Ground state of 23 particles with the Coulomb repulsion 1/r in a 3D harmonic trap

23 identical classical particles move in 3 dimensions, each with the energy U = ρ²/2 at distance ρ from the centre. Each of the 253 pairs adds v = 1/r, with r the straight-line distance. Enclose the lowest energy E₀ over all configurations.

Bounds are rounded outwards (lower ones down, upper ones up). Gaps come from the printed bounds.

The tangent in r² at r = 2.85 gives v ≥ 0.52631 − 0.0216r² (rounded outwards). As Σ_pairs r² ≤ 23 Σρ², each particle is left with U − 0.4968ρ² ≥ 0, and E₀ ≥ 133.1.

The best of 600 numerical descents (point group C2v), with its particles grouped by ρ, and with distances and energies from the unrounded positions:
particles | ρ | nearest r | ΣU | Σv within
2 | 0.668 | 1.336 | 0.446 | 0.749
21 | 2.1 to 2.22 | 1.56 to 1.77 | 48.621 | 77.929
Pairs between rows add 19.457. The total, verified and rounded up, gives E₀ ≤ 147.202.

Let K(x, x′) = Σ_m K_m(ρ, ρ′) P_m(cos γ), with Legendre polynomials of the angle γ at the centre. If each K_m is a positive semidefinite form in a few functions of ρ, then Σ_ij K, with i = j included, is a sum of squares. Subtracting it and sharing the one-body terms among the pairs gives E₀ ≥ 253 min [v − 2K(x, x′) + W(x) + W(x′)] with W = [U − K(x, x)]/22. With functions adapted to the trial configuration above, a semidefinite program picks K at sampled positions, and the minimum is then bounded rigorously on small cells, and far out by the growth of U. Its dual, the relaxed optimum, is a pair distribution that no configuration need have. The table gives its (uncertified) particle count and mean ρ in zones cut midway between the rows above. Gaps are relative to 23a|v′(a)| = 14.3, with a = 1.61 the median nearest distance.
functions for m = 0, 1, … | relaxed optimum | lower bound | gap | seconds
3 1 1 1 | 1.41 at 0.98, 21.59 at 1.94 | 141.60 | 39% | 9.3
4 2 2 1 1 1 | 0.33 at 0.2, 22.67 at 2.02 | 145.88 | 9.2% | 10
5 3 2 2 2 1 1 | 1.8 at 0.63, 21.2 at 2.14 | 146.877 | 2.3% | 12
6 4 3 3 2 2 2 1 1 1 | 1.64 at 0.54, 21.36 at 2.13 | 147.094 | 0.76% | 14
6 5 4 4 3 3 2 2 2 1 1 1 1 | 1.78 at 0.58, 21.22 at 2.14 | 147.109 | 0.65% | 8.5

A harmonic costs nothing on a thin shell where its own sum vanishes. On the trial's largest row, the unrounded angles give Σ_ij P_m(cos γ) = 2×10⁻⁶, 0.08, 0.01, 0.24, 0.29, 0.25, 12.15, 103.83, 15.9, 17.46, 3.38, 4.62 for m = 1 to 12. Of the best kernel's gap of 0.093 (with shares from unrounded values), 39% is the trial's Σ_ij K, led by m = 7 (19%), m = 4 (8%), m = 5 (6%) and m = 10 (3%). Passing from sampled positions to whole cells loses 10%, and the rest is pairs above the minimum.

The number n of particles with ρ < 1.375 is 2 in the trial and 1.78 in the best kernel's relaxed optimum. Once n is fixed, pairs with two, one or no particles there can have separate minima. For n = 2 a new kernel gives 1 × 0.59065775 + 42 × 0.58222189 + 210 × 0.58128588 ≥ 147.114. One more kernel is made for n = 0 to 1 together and one for n = 3 to 23 together (24 s in all), and each n takes the best bound from any kernel, the earlier ones included:
n | E, at least
0 | 147.274
1 | 147.136
2 | 147.114
3 | 147.185
4 | 147.276
5 to 23 | 147.370
Bounds above 147.202 rule out all but n = 1 to 3 for a ground state. In all, 147.114 ≤ E₀ ≤ 147.202, a gap of 0.62% against the tangent's 99%.